Random isotopes in a harmonic honeycomb lattice: the zero-point energy

Atoms of mass 1 (A) and 3 (B) on an infinite honeycomb lattice with alternating A and B atoms move in two dimensions. A spring along the unit vector d costs ½K(d·(x_i − x_j))², with K = 4 to first neighbours (3/2 springs per atom) and K = 1 to second neighbours (3 springs per atom). Independently, with probability 1/2, each A atom has its mass multiplied by 9.
Bound the quantum ground-state energy per atom, e, with ħ = 1.

Bounds and ranges, including those in percent, are rounded outwards (lower ends down, upper ends up). Gaps and other percentages come from the printed bounds.

Let ξ = 1 or 1/9 be the factor on an A atom's inverse mass, so that ξ_k = ⟨ξᵏ⟩ = 5/9, 41/81, 365/729, 3281/6561. With D the force-constant matrix in mass-weighted coordinates, e = ½ tr √D per atom. This is 2.22611 to 2.22652 if every ξ = 1, and 1.28524 to 1.28548 if every ξ = 1/9. It is jointly concave in the ξ's and, as a trace norm, jointly convex in their square roots. By Jensen's inequality, the uniform crystal with ξ = 5/9 gives e ≤ 1.8602, and that with ξ = 4/9 = ⟨√ξ⟩² gives e ≥ 1.7479. With Φ the force constants, D has the spectrum of D′ = √Φ M⁻¹ √Φ, which is linear in the ξ's. Raising one ξ lowers D′^(−1/2), and with it the slope of e in any other, so e is also concave in the probability. Two pure domains thus give e ≥ 1/2 × 2.22611 + 1/2 × 1.28524 ≥ 1.7556.

At most μ₀ = 2 modes per atom can have ω > 0. The moments μ_k = tr Dᵏ per atom are sums over closed walks on the atoms. Staying has the matrix weight Σ K ddᵀ/m, and stepping along a spring −K ddᵀ/m. Using one A atom j times brings a factor ξ_j:
μ₁ = 3 + 9ξ₁ = 8
μ₂ = 28/3 + 16ξ₁ + 81ξ₂ + 3ξ₁² = 1624/27
μ₃ = 1081/36 + 66ξ₁ + 216ξ₂ − 18ξ₁² + 729ξ₃ + 81ξ₁ξ₂ + ¾ξ₁³ = 135686/243
μ₄ = 3583/36 + (748/3)ξ₁ + 920ξ₂ − (16/3)ξ₁² + 2592ξ₃ − 336ξ₁ξ₂ − 12ξ₁³ + 6561ξ₄ + 972ξ₁ξ₃ + 489ξ₂² + 39ξ₁²ξ₂ + ¾ξ₁⁴ = 24433757/4374

Now 2e sums ω over the modes, and μ_k sums ω²ᵏ. By Hölder's inequality, e ≤ ½√(μ₀μ₁) ≤ 2.0000 and e ≥ ½√(μ₁³/μ₂) ≥ 1.4587. Polynomials that are nonnegative for ω ≥ 0 and have no odd power beyond ω, summed over the modes, do better:
(ω − 1.5)²(ω − 3)²(ω² + 9ω + 24.75) = ω⁶ − 27ω⁴ + 379.6875ω² − 820.125ω + 501.1875 ≥ 0, so 1640.25e ≤ 501.1875μ₀ + 379.6875μ₁ − 27μ₂ + μ₃, or e ≤ 1.8133.
ω(ω − 2)²(ω − 3)²(31ω³ + 310ω² + 1111ω + 1500) = 31ω⁸ − 842ω⁶ + 8623ω⁴ − 50004ω² + 54000ω ≥ 0, so 108000e ≥ 50004μ₁ − 8623μ₂ + 842μ₃ − 31μ₄, or e ≥ 1.6514.

Such polynomials with n double roots need the moments up to μ_2n, and the best roots are Gauss nodes. The moments are exact, from an expansion in the fluctuations of ξ with the listed number of terms.
n | μ_2n/μ_(2n−1) | terms | e ≥ | e ≤ | gap/upper bound | seconds from n − 1 to n
2 | 10.0 | 1785 | 1.674 | 1.806 | 7.3% | 0.008
3 | 10.4 | 12852 | 1.704 | 1.775 | 4.0% | 0.06
4 | 10.6 | 85770 | 1.7355 | 1.7652 | 1.7% | 0.3
5 | 10.7 | 548979 | 1.7422 | 1.7620 | 1.1% | 2
6 | 10.8 | 3404679 | 1.7495 | 1.7604 | 0.62% | 17
The moments haven't caught up with the lower bound from uniform crystals, and 1.7556 ≤ e ≤ 1.7604.

The random mixture lies at most 0.27% above two pure domains. At other probabilities, with n = 5 or the domains for the lower bound:
probability | μ₁ | μ₂ | e ≥ | e ≤ | excess over domains
0.1 | 11.2 | 67096/675 | 2.1320 (domains) | 2.1365 | at most 0.21%
0.25 | 10 | 2284/27 | 1.9908 (domains) | 1.9966 | at most 0.29%
0.75 | 6 | 36 | 1.5204 (domains) | 1.5262 | at most 0.38%
0.9 | 4.8 | 1624/75 | 1.3793 (domains) | 1.3845 | at most 0.38%